Ising model on the rock-salt lattice, with J₁, J₂, J₂′, J₃ and J₄

The infinite rock-salt lattice consists of the integer points (x, y, z), of type A where x + y + z is even and B where it is odd, with metric R² = x² + y² + z². Each site has a spin σ = ±1, and H = Σ J σᵢσⱼ, counting each pair once, with couplings labelled by symmetry class.

class | R² | example | pairs per site
1 | 1 | (0,0,0) to (1,0,0), A–B | 3
2 | 2 | (0,0,0) to (1,1,0), A–A | 3
2′ | 2 | (1,0,0) to (0,1,0), B–B | 3
3 | 3 | (0,0,0) to (1,1,1), A–B | 4
4 | 4 | (0,0,0) to (2,0,0), A–A | 3/2

Bound the ground-state energy per site, E₀, for (J₁, J₂, J₂′, J₃, J₄) = (20, 10, −10, −5, 6), (10, 5, 2, 1, 2), (8, −4, 7, −6, 7) and (8, 5, 8, 1, 3).

With spatial averages C = ⟨σᵢσⱼ⟩, the energy per site is E = 3J₁C₁ + 3J₂C₂ + 3J₂′C₂′ + 4J₃C₃ + (3/2)J₄C₄. An inequality that holds in every state of a small cluster can be averaged over all the cluster's symmetry images. That makes it a linear constraint on these moments in any configuration, periodic or not. Below, a, b, c, … are the values on a cluster's sites, in order, and brackets give the classes of their pairs. Each step adds a constraint that the last optimum violates, and minimizes E again. The steps were picked from a wider search, with the final certificate known.

For (20, 10, −10, −5, 6), E = 60C₁ + 30C₂ − 30C₂′ − 20C₃ + 9C₄. Term by term, E ≥ −149 at the moments (C₁, C₂, C₂′, C₃, C₄) = (−1, −1, 1, 1, −1).
On the right triangle a (0,0,0), b (1,0,0), c (1,1,0) [ab, bc in class 1; ac in 2], ⟨(a+b+c)²⟩ = 3 + 4C₁ + 2C₂ ≥ 1, as the sum is odd, so L₁ = 1 + 2C₁ + C₂ ≥ 0. It was −2 at the last optimum; now linear programming gives E ≥ −89 at (−1, 1, 1, 1, −1).
On the right triangle a (0,0,0), b (1,0,0), c (1,1,1) [ab in 1; bc in 2′; ac in 3], (a+b−c)² ≥ 1 gives L₂ = 1 + C₁ − C₂′ − C₃ ≥ 0. It was −2; now E ≥ −69 at (0, −1, 1, 0, −1).
On (0,0,0), (1,1,0), (1,0,1) [all pairs in class 2], (a+b+c)² ≥ 1 gives L₃ = 1 + 3C₂ ≥ 0. It was −2; now E ≥ −187/3 at (−1/3, −1/3, 1, −1/3, −1).
On (0,0,0), (1,0,0), (2,0,0) [ab, bc in 1; ac in 4], (a+b+c)² ≥ 1 gives L₄ = 1 + 2C₁ + C₄ ≥ 0. It was −2/3; now E ≥ −169/3 at (−1/3, −1/3, 1, −1/3, −1/3).
On a (0,0,0), b (1,0,0), c (2,0,0), d (1,1,0), e (1,0,1) [ab, bc, bd, be in 1; ad, ae, cd, ce, de in 2; ac in 4], ⟨(a+b+c+d+e)²⟩ = 5 + 8C₁ + 10C₂ + 2C₄ ≥ 1, so L₅ = 2 + 4C₁ + 5C₂ + C₄ ≥ 0. It was −4/3; now E ≥ −50 at (−1/2, 0, 1, −1/2, 0).
On a (1,−1,0), b (0,0,0), c (1,0,0), d (2,0,0), e (1,1,0), f (1,0,1) [ac, bc, cd, ce, cf in 1; ab, ad, af, be, bf, de, df, ef in 2; ae, bd in 4], ⟨(a+b+2c+d+e+f)²⟩ = 9 + 20C₁ + 16C₂ + 4C₄ ≥ 1, so L₆ = 2 + 5C₁ + 4C₂ + C₄ ≥ 0. It was −1/2; now E ≥ −325/7 at (−1/7, −1/7, 1, −1/7, −5/7).
On the centred square a (1,−1,0), b (0,0,0), c (1,0,0), d (2,0,0), e (1,1,0) [ac, bc, cd, ce in 1; ab, ad, be, de in 2; ae, bd in 4], ⟨(a+b+c+d+e)²⟩ = 5 + 8C₁ + 8C₂ + 4C₄ ≥ 1, so L₇ = 1 + 2C₁ + 2C₂ + C₄ ≥ 0. It was −2/7; now E ≥ −139/3 at (−1/3, 0, 1, −1/3, −1/3).
The certificate is E + 139/3 = 20L₂ + (4/3)L₄ + (22/3)L₆ + (1/3)L₇ + 10(1 − C₂′), in which no term is negative. From above, a search of periodic cells suggests σ = +1 only where 3x + 5y − z ≡ 0, 2, 4, 8 mod 12 (12-site cell). Per cell 24 of 36, 18 of 36, 0 of 36, 32 of 48 and 12 of 18 pairs are antiparallel, which matches the optimum, so E₀ = −139/3.
Relative to the ordering energy (a uniformly random configuration’s energy minus this one’s), 139/3, the gap went 222%, 92%, 49%, 35%, 22%, 7.9%, 0.21%, 0, and dropping one constraint reopens it to 69% (L₂), 5.8% (L₄), 7.9% (L₆) or 0.21% (L₇). For general couplings the multipliers are −4J₃ on L₂, (6J₁ − 9J₂ + 8J₃ + 3J₄)/6 on L₄, (3J₁ + 4J₃ − 3J₄)/3 on L₆, (9J₂ + 12J₄ − 12J₁ − 16J₃)/6 on L₇ and 4J₃ − 3J₂′ on (1 − C₂′). Varying J₄ alone, the proof holds for 35/6 ≤ J₄ ≤ 40/3. Above 40/3 the structure is beaten by σ = −1 only where x + y − z ≡ 0 mod 4 (4-site cell), with moments (0, 0, 1, 0, −1).

For (10, 5, 2, 1, 2), E = 30C₁ + 15C₂ + 6C₂′ + 4C₃ + 3C₄. With L₁ to L₇, E ≥ −122/5 at (−3/5, 1/5, −1, −1, 1/5).
On (0,0,0), (2,0,0), (1,1,1) [ac, bc in 3; ab in 4], (a+b+c)² ≥ 1 gives L₈ = 1 + 2C₃ + C₄ ≥ 0. It was −4/5; now E ≥ −114/5 at (−3/5, 1/5, −1, −3/5, 1/5).
On (1,0,0), (0,1,0), (0,0,1) [all pairs in class 2′], (a+b+c)² ≥ 1 gives L₉ = 1 + 3C₂′ ≥ 0. It was −2; now E ≥ −94/5 at (−3/5, 1/5, −1/3, −3/5, 1/5).
On a (0,0,0), b (1,0,0), c (0,1,0), d (1,1,0), e (0,0,1) [ab, ac, ae, bd, cd in 1; ad in 2; bc, be, ce in 2′; de in 3], ⟨(a+b+c+d+e)²⟩ = 5 + 10C₁ + 2C₂ + 6C₂′ + 2C₃ ≥ 1, so L₁₀ = 2 + 5C₁ + C₂ + 3C₂′ + C₃ ≥ 0. It was −12/5; now E ≥ −14 at (−3/5, 1/5, 7/15, −3/5, 1/5).
On a (1,−1,0), b (0,0,0), c (1,0,0), d (1,1,0), e (0,0,1), f (1,0,1) [ac, bc, be, cd, cf, ef in 1; ab, af, bd, bf, df in 2; ce in 2′; ae, de in 3; ad in 4], ⟨(a+b+2c+d+e+f)²⟩ = 9 + 20C₁ + 10C₂ + 4C₂′ + 4C₃ + 2C₄ ≥ 1, so L₁₁ = 4 + 10C₁ + 5C₂ + 2C₂′ + 2C₃ + C₄ ≥ 0. It was −16/15; now E ≥ −62/5 at (−3/5, 1/5, 1/5, 1/5, 1/5).
On the centred octahedron a (1,0,−1), b (1,−1,0), c (0,0,0), d (1,0,0), e (2,0,0), f (1,1,0), g (1,0,1) [ad, bd, cd, de, df, dg in 1; ab, ac, ae, af, bc, be, bg, cf, cg, ef, eg, fg in 2; ag, bf, ce in 4], ⟨(a+b+c+3d+e+f+g)²⟩ = 15 + 36C₁ + 24C₂ + 6C₄ ≥ 1, so L₁₂ = 7 + 18C₁ + 12C₂ + 3C₄ ≥ 0. It was −4/5; now E ≥ −12 at (−2/3, 1/3, 1/3, 0, 1/3).
The certificate is E + 12 = (1/2)L₁ + L₁₀ + (3/2)L₁₁ + (1/2)L₁₂. Take σ = −1 only where 2x + 2y + z ≡ 0, 1 mod 4 (8-site cell). Per cell 20 of 24, 8 of 24, 8 of 24, 16 of 32 and 4 of 12 pairs are antiparallel, which matches the optimum, so E₀ = −12.
Relative to the ordering energy, 12, the gap went 103%, 90%, 57%, 17%, 3.3%, 0, and dropping one constraint reopens it to 0.62% (L₁), 11% (L₁₀), 17% (L₁₁) or 3.3% (L₁₂). The simpler choice of σ = −1 only where x + z ≡ 0 mod 2 (4-site cell) has moments (−1/3, −1/3, −1/3, 1, 1), so the certificate's nonzero term is L₁₁ = 4/3, and it lies (3/2)·(4/3) = 2 above the lower bound.

For (8, −4, 7, −6, 7), E = 24C₁ − 12C₂ + 21C₂′ − 24C₃ + (21/2)C₄. With L₁ to L₁₂, E ≥ −109/2 at (−1/3, 1, −1/3, 1, −1/3).
On (0,0,0), (1,1,0), (0,0,1) [ac in 1; ab in 2; bc in 3], (a−b+c)² ≥ 1 gives L₁₃ = 1 + C₁ − C₂ − C₃ ≥ 0. It was −4/3; now E ≥ −83/2 at (0, 0, −1/3, 1, −1).
On the sites of L₈, (a+b−c)² ≥ 1 gives L₁₄ = 1 − 2C₃ + C₄ ≥ 0. It was −2; now E ≥ −61/2 at (−1/3, 1/3, −1/3, 1/3, −1/3).
On a (0,0,−1), b (1,−1,0), c (0,0,0), d (1,0,0), e (2,0,0), f (0,1,0), g (1,1,0), k (1,0,1) [ac, bd, cd, cf, de, dg, dk, fg in 1; bc, be, bk, cg, ck, eg, ek, gk in 2; ad, af, df in 2′; ab, ag, fk in 3; bg, ce in 4; ae, ak, bf, ef in a further class 5, with R² = 5], ⟨(2a−b+c+d+e+f−g−k)²⟩ = 11 + 2C₁ − 8C₂ + 10C₂′ − 10C₃ + 4C₄ ≥ 1, so L₁₅ = 5 + C₁ − 4C₂ + 5C₂′ − 5C₃ + 2C₄ ≥ 0. It was −2/3; now E ≥ −231/8 at (−3/8, 1/4, −1/4, 3/8, −1/4).
On a (0,0,0), b (1,0,0), c (2,0,0), d (0,1,0), e (0,0,1) [ab, ad, ae, bc in 1; bd, be, de in 2′; ac in 4; cd, ce in 5], ⟨(a+b+c+d+e)²⟩ = 5 + 8C₁ + 6C₂′ + 2C₄ + 4C₅ ≥ 1, so 2 + 4C₁ + 3C₂′ + C₄ + 2C₅ ≥ 0. On a (1,−1,0), b (−1,0,0), c (0,0,0), d (0,1,0), e (1,1,0), f (0,0,1) [bc, cd, cf, de in 1; ac, ce in 2; bd, bf, df in 2′; af, ef in 3; ae in 4; ab, ad, be in 5], ⟨(b+c+d+2f−a−e)²⟩ = 9 + 6C₁ − 4C₂ + 10C₂′ − 8C₃ + 2C₄ − 6C₅ ≥ 1, so 4 + 3C₁ − 2C₂ + 5C₂′ − 4C₃ + C₄ − 3C₅ ≥ 0. Adding these two with weights 3 and 2 cancels C₅ and leaves L₁₆ = 14 + 18C₁ − 4C₂ + 19C₂′ − 8C₃ + 5C₄ ≥ 0. It was −11/4; now E ≥ −369/14 at (−2/7, 3/7, −1/7, 2/7, −3/7).
On a (0,0,0), b (2,0,0), c (1,1,0), d (0,0,1), e (1,1,1) [ad, ce in 1; ac, bc in 2; de in 2′; ae, be, cd in 3; ab in 4; bd in 5], ⟨(a+b−c+d−e)²⟩ = 5 + 4C₁ − 4C₂ − 2C₂′ − 6C₃ + 2C₄ + 2C₅ ≥ 1, so 2 + 2C₁ − 2C₂ − C₂′ − 3C₃ + C₄ + C₅ ≥ 0. On a (1,−1,0), b (−1,0,0), c (0,0,0), d (0,1,0), e (1,1,0), f (0,0,1) [bc, cd, cf, de in 1; ac, ce in 2; bd, bf, df in 2′; af, ef in 3; ae in 4; ab, ad, be in 5], ⟨(b+c+d+2f−a−e)²⟩ = 9 + 6C₁ − 4C₂ + 10C₂′ − 8C₃ + 2C₄ − 6C₅ ≥ 1, so 4 + 3C₁ − 2C₂ + 5C₂′ − 4C₃ + C₄ − 3C₅ ≥ 0. Adding these two with weights 3 and 1 cancels C₅ and leaves L₁₇ = 10 + 9C₁ − 8C₂ + 2C₂′ − 13C₃ + 4C₄ ≥ 0. It was −12/7; now E ≥ −25 at (−1/6, 1/6, −1/3, 1/2, 0).
The certificate is E + 25 = (1/4)L₉ + (15/8)L₁₄ + (3/8)L₁₅ + (7/8)L₁₆ + (7/8)L₁₇. Take σ = +1 only at (0,0,0), (0,1,0), (0,3,0), with periods (1,0,1), (1,2,−1), (−1,2,1) (8-site cell). Per cell 14 of 24, 10 of 24, 16 of 24, 8 of 32 and 6 of 12 pairs are antiparallel, which matches the optimum, so E₀ = −25.
Relative to the ordering energy, 25, the gap went 118%, 66%, 22%, 16%, 5.4%, 0, and dropping one constraint reopens it to 0.46% (L₉), 6.0% (L₁₄), 2.0% (L₁₅), 9.0% (L₁₆) or 5.4% (L₁₇). As C₃ = 1/2 − (13/12)L₉ − (7/24)L₁₄ + (3/8)L₁₅ + (7/72)L₁₆ − (17/72)L₁₇, any configuration within ε of E₀ has 1/2 − (13/3)ε ≤ C₃ ≤ 1/2 + ε.

For (8, 5, 8, 1, 3), E = 24C₁ + 15C₂ + 24C₂′ + 4C₃ + (9/2)C₄. With L₁ to L₁₇, E ≥ −117/7 at (−1/14, −2/7, −1/3, −5/14, −2/7).
On the sites of L₁₂, ⟨(a+b+c+d+e+f+g)²⟩ = 7 + 12C₁ + 24C₂ + 6C₄ ≥ 1, so L₁₈ = 1 + 2C₁ + 4C₂ + C₄ ≥ 0. It was −4/7; now E ≥ −47/3 at (−1/6, 0, −1/3, −1/6, −2/3).
On a (1,−1,−1), b (0,0,−1), c (1,0,−1), d (2,0,−1), e (1,1,−1), f (0,−1,0), g (1,−1,0), k (2,−1,0), l (0,0,0), m (1,0,0), o (2,0,0), p (0,1,0), r (1,1,0), s (2,1,0), t (1,−1,1), u (0,0,1), v (1,0,1), w (2,0,1), β (1,1,1), add these lines, whose means follow the arrows:
  10(cm + gm + lm + mo + mr + mv) + 4(ac + ag + bc + bl + cd + ce + do + er + fg + fl + gk + gt + ko + lp + lu + os + ow + pr + rs + rβ + tv + uv + vw + vβ) → 156C₁
  3(cg + cl + co + cr + gl + go + gv + lr + lv + or + ov + rv) → 36C₂
  10(am + bm + dm + em + fm + km + mp + ms + mt + mu + mw + mβ) + 4(ab + ad + af + ak + be + bf + bp + de + dk + ds + ep + es + ft + fu + kt + kw + pu + pβ + sw + sβ + tu + tw + uβ + wβ) → 216C₂′
  2(al + ao + bg + br + cf + ck + cp + cs + dg + dr + el + eo + fv + gu + gw + kv + lt + lβ + ot + oβ + pv + ru + rw + sv) → 48C₃
  2(cv + gr + lo) → 6C₄
Over 2¹⁹ states the least sum is −82, so L₁₉ = 41 + 78C₁ + 18C₂ + 108C₂′ + 24C₃ + 3C₄ ≥ 0. It was −14; now E ≥ −5323/408 at (−125/408, 0, −11/51, 125/408, −79/204).
On the sites of L₁₉, add:
  2(cm + gm + lm + mo + mr + mv) + ac + ag + bc + bl + cd + ce + do + er + fg + fl + gk + gt + ko + lp + lu + os + ow + pr + rs + rβ + tv + uv + vw + vβ → 36C₁
  2(am + bm + dm + em + fm + km + mp + ms + mt + mu + mw + mβ) + ab + ad + af + ak + be + bf + bp + de + dk + ds + ep + es + ft + fu + kt + kw + pu + pβ + sw + sβ + tu + tw + uβ + wβ → 48C₂′
  2(cv + gr + lo) → 6C₄
Over 2¹⁹ states the least sum is −22, so L₂₀ = 11 + 18C₁ + 24C₂′ + 3C₄ ≥ 0. It was −29/34; now E ≥ −77/6 at (−1/3, 0, −1/6, 1/6, −1/3).
On a cluster of 17 sites, optimized weights (not listed), checked on all 2¹⁷ states, give L₂₁ = 34 + 87C₁ + 27C₂ + 69C₂′ + 23C₃ + 4C₄ ≥ 0. It was −4, but (−61/327, 0, −157/654, 37/654, −205/327) still reaches −77/6.
On the sites of L₁₉, add:
  4(cm + gm + lm + mo + mr + mv) + 2(ac + ag + bc + bl + cd + ce + do + er + fg + fl + gk + gt + ko + lp + lu + os + ow + pr + rs + rβ + tv + uv + vw + vβ) → 72C₁
  2(cg + cl + co + cr + gl + go + gv + lr + lv + or + ov + rv) → 24C₂
  4(am + bm + dm + em + fm + km + mp + ms + mt + mu + mw + mβ) + 2(ab + ad + af + ak + be + bf + bp + de + dk + ds + ep + es + ft + fu + kt + kw + pu + pβ + sw + sβ + tu + tw + uβ + wβ) → 96C₂′
  al + ao + bg + br + cf + ck + cp + cs + dg + dr + el + eo + fv + gu + gw + kv + lt + lβ + ot + oβ + pv + ru + rw + sv → 24C₃
  2(cv + gr + lo) → 6C₄
Over 2¹⁹ states the least sum is −38, so L₂₂ = 19 + 36C₁ + 12C₂ + 48C₂′ + 12C₃ + 3C₄ ≥ 0. It was −48/109; now E ≥ −10193/798 at (−85/399, −8/133, −205/798, 181/798, −1/3).
The certificate is E + 10193/798 = (761/266)L₁₈ + (67/798)L₁₉ + (122/399)L₂₀ + (2/133)L₂₁ + (109/798)L₂₂. Take σ = −1 only where x + z ≡ 0 mod 2 (4-site cell). Per cell 8 of 12, 8 of 12, 8 of 12, 0 of 16 and 0 of 6 pairs are antiparallel, and the moments are (−1/3, −1/3, −1/3, 1, 1), so −10193/798 ≤ E₀ ≤ −25/2. The gap, (109/798)·2 = 109/399, comes from L₂₂ = 2. The search did not close it.
Relative to the ordering energy, 25/2, the gap went 34%, 25%, 4.4%, 2.7%, 2.7%, 2.2%, and dropping one constraint widens it to 12% (L₁₈), 3.4% (L₁₉), 3.9% (L₂₀), 2.7% (L₂₁) or 2.7% (L₂₂). The simpler choice of σ = +1 on type A and σ = −1 on type B has moments (−1, 1, 1, −1, 1), so the certificate's nonzero terms are L₁₈ = 4, L₁₉ = 68, L₂₀ = 20, L₂₁ = 24 and L₂₂ = 34, and it lies (761/266)·4 + (67/798)·68 + (122/399)·20 + (2/133)·24 + (109/798)·34 = 11281/399 above the lower bound.

The searches whose results were kept took 3 s.